Frustration among ten commuting Pauli strings on four qubits

Each site has a spin ½ with Pauli matrices X, Y, Z, and a string is a product of these. Using the relations among its commuting terms, find the lowest eigenvalue E₀ of
  (a) H = 4Y₁X₂ − 2Y₁Y₄ − 4X₂Y₃ − 3X₂Y₄ − 5Y₃Y₄ − 3Z₁Z₂X₃X₄ + 4Z₁Y₂X₃Z₄ − 2X₁Z₂Z₃X₄ − 5X₁Z₂X₃Z₄ − 5Z₁Z₂Z₃Z₄
  (b) H = −Y₁Y₂ − Y₁Y₃ − Y₁Y₄ − Y₂Y₃ + Y₂Y₄ + Y₃Y₄ − X₁X₂X₃X₄ − X₁Z₂Z₃X₄ − Z₁Z₂X₃X₄ − X₁X₂Z₃Z₄
  (c) H = Y₁Y₂ − Y₁Y₃ − Y₁X₄ − Y₂Y₃ − Y₂X₄ + Y₃X₄ − X₁X₂X₃Y₄ − Z₁Z₂X₃Y₄ + Z₁Z₂Z₃Z₄ + X₁Z₂X₃Z₄
  (d) H = −Y₁Y₂ − Y₁Y₃ − Y₁Y₄ + Y₂Y₃ − Y₂Y₄ − Y₃Y₄ + X₁Z₂Z₃X₄ − X₁X₂X₃X₄ − Z₁Z₂Z₃Z₄ − Z₁Z₂X₃X₄

(a) Give each string the sign that H favours: g₁ = −Y₁X₂, g₂ = Y₁Y₄, g₃ = X₂Y₃, g₄ = X₂Y₄, g₅ = Y₃Y₄, g₆ = Z₁Z₂X₃X₄, g₇ = −Z₁Y₂X₃Z₄, g₈ = X₁Z₂Z₃X₄, g₉ = X₁Z₂X₃Z₄, g₁₀ = Z₁Z₂Z₃Z₄. With the projectors uₖ = (1 − gₖ)/2,
  H = −37 + 8u₁ + 4u₂ + 8u₃ + 6u₄ + 10u₅ + 6u₆ + 8u₇ + 4u₈ + 10u₉ + 10u₁₀.

Where a product is −1, at least one factor is −1. Among the frustrated products are
  g₁g₂g₄ = (−X₂Y₄)(X₂Y₄) = −1, so u₁ + u₂ + u₄ ≥ 1
  g₁g₇g₉ = (−X₁Z₂X₃Z₄)(X₁Z₂X₃Z₄) = −1, so u₁ + u₇ + u₉ ≥ 1
  g₃g₇g₁₀ = (−Z₁Z₂Z₃Z₄)(Z₁Z₂Z₃Z₄) = −1, so u₃ + u₇ + u₁₀ ≥ 1
  g₅g₆g₁₀ = (−Z₁Z₂Z₃Z₄)(Z₁Z₂Z₃Z₄) = −1, so u₅ + u₆ + u₁₀ ≥ 1
With weights 4, 4, 4 and 6 they add up to 8u₁ + 4u₂ + 4u₃ + 4u₄ + 6u₅ + 6u₆ + 8u₇ + 4u₉ + 10u₁₀ ≥ 18. No coefficient exceeds H's, so E₀ ≥ −37 + 18 = −19.

The strings g₁, g₂, g₃ and g₆ are independent, so some state has g₁ = g₃ = 1, g₂ = g₆ = −1. In it
  g₄ = −g₁g₂ = 1
  g₅ = −g₁g₂g₃ = 1
  g₇ = −g₁g₂g₆ = −1
  g₈ = −g₁g₃g₆ = 1
  g₉ = g₂g₆ = 1
  g₁₀ = g₁g₂g₃g₆ = 1
It pays for g₂, g₆ and g₇, and has energy −37 + 4 + 6 + 8 = −19. The bounds meet, so E₀ = −19.

(b) Let g₁ = Y₁Y₂, g₂ = Y₁Y₃, g₃ = Y₁Y₄, g₄ = Y₂Y₃, g₅ = −Y₂Y₄, g₆ = −Y₃Y₄, g₇ = X₁X₂X₃X₄, g₈ = X₁Z₂Z₃X₄, g₉ = Z₁Z₂X₃X₄, g₁₀ = X₁X₂Z₃Z₄. Then
  H = −10 + 2u₁ + 2u₂ + 2u₃ + 2u₄ + 2u₅ + 2u₆ + 2u₇ + 2u₈ + 2u₉ + 2u₁₀.

Among the frustrated products are
  g₁g₇g₉ = (−Z₁Z₂X₃X₄)(Z₁Z₂X₃X₄) = −1, so u₁ + u₇ + u₉ ≥ 1
  g₂g₃g₆ = (Y₃Y₄)(−Y₃Y₄) = −1, so u₂ + u₃ + u₆ ≥ 1
  g₅g₈g₁₀ = (−X₁X₂Z₃Z₄)(X₁X₂Z₃Z₄) = −1, so u₅ + u₈ + u₁₀ ≥ 1
With weights 2, 2 and 2 they add up to 2u₁ + 2u₂ + 2u₃ + 2u₅ + 2u₆ + 2u₇ + 2u₈ + 2u₉ + 2u₁₀ ≥ 6, so E₀ ≥ −10 + 6 = −4.

The strings g₁, g₂, g₃ and g₇ are independent, so some state has g₁ = g₂ = g₃ = 1, g₇ = −1. In it
  g₄ = g₁g₂ = 1
  g₅ = −g₁g₃ = −1
  g₆ = −g₂g₃ = −1
  g₈ = −g₁g₂g₇ = 1
  g₉ = −g₁g₇ = 1
  g₁₀ = −g₂g₃g₇ = 1
It pays for g₅, g₆ and g₇, and has energy −10 + 2 + 2 + 2 = −4. The bounds meet, so E₀ = −4.

(c) Let g₁ = −Y₁Y₂, g₂ = Y₁Y₃, g₃ = Y₁X₄, g₄ = Y₂Y₃, g₅ = Y₂X₄, g₆ = −Y₃X₄, g₇ = X₁X₂X₃Y₄, g₈ = Z₁Z₂X₃Y₄, g₉ = −Z₁Z₂Z₃Z₄, g₁₀ = −X₁Z₂X₃Z₄. Then
  H = −10 + 2u₁ + 2u₂ + 2u₃ + 2u₄ + 2u₅ + 2u₆ + 2u₇ + 2u₈ + 2u₉ + 2u₁₀.

Among the frustrated products are
  g₂g₉g₁₀ = (X₁Z₂X₃Z₄)(−X₁Z₂X₃Z₄) = −1, so u₂ + u₉ + u₁₀ ≥ 1
  g₄g₅g₆ = (Y₃X₄)(−Y₃X₄) = −1, so u₄ + u₅ + u₆ ≥ 1
With weights 2 and 2 they add up to 2u₂ + 2u₄ + 2u₅ + 2u₆ + 2u₉ + 2u₁₀ ≥ 4, so E₀ ≥ −10 + 4 = −6.

The strings g₁, g₂, g₃ and g₇ are independent, so some state has g₁ = g₃ = g₇ = 1, g₂ = −1. In it
  g₄ = −g₁g₂ = 1
  g₅ = −g₁g₃ = −1
  g₆ = −g₂g₃ = 1
  g₈ = g₁g₇ = 1
  g₉ = −g₁g₂g₃g₇ = 1
  g₁₀ = g₁g₃g₇ = 1
It pays for g₂ and g₅, and has energy −10 + 2 + 2 = −6. The bounds meet, so E₀ = −6.

(d) Let g₁ = Y₁Y₂, g₂ = Y₁Y₃, g₃ = Y₁Y₄, g₄ = −Y₂Y₃, g₅ = Y₂Y₄, g₆ = Y₃Y₄, g₇ = −X₁Z₂Z₃X₄, g₈ = X₁X₂X₃X₄, g₉ = Z₁Z₂Z₃Z₄, g₁₀ = Z₁Z₂X₃X₄. Then
  H = −10 + 2u₁ + 2u₂ + 2u₃ + 2u₄ + 2u₅ + 2u₆ + 2u₇ + 2u₈ + 2u₉ + 2u₁₀.

Among the frustrated products are
  g₁g₈g₁₀ = (−Z₁Z₂X₃X₄)(Z₁Z₂X₃X₄) = −1, so u₁ + u₈ + u₁₀ ≥ 1
  g₄g₅g₆ = (−Y₃Y₄)(Y₃Y₄) = −1, so u₄ + u₅ + u₆ ≥ 1
With weights 2 and 2 they add up to 2u₁ + 2u₄ + 2u₅ + 2u₆ + 2u₈ + 2u₁₀ ≥ 4, so E₀ ≥ −10 + 4 = −6.

The strings g₁, g₂, g₃ and g₇ are independent, so some state has g₁ = g₂ = g₃ = g₇ = 1. In it
  g₄ = −g₁g₂ = −1
  g₅ = g₁g₃ = 1
  g₆ = g₂g₃ = 1
  g₈ = g₁g₂g₇ = 1
  g₉ = g₃g₇ = 1
  g₁₀ = −g₂g₇ = −1
It pays for g₄ and g₁₀, and has energy −10 + 2 + 2 = −6. The bounds meet, so E₀ = −6.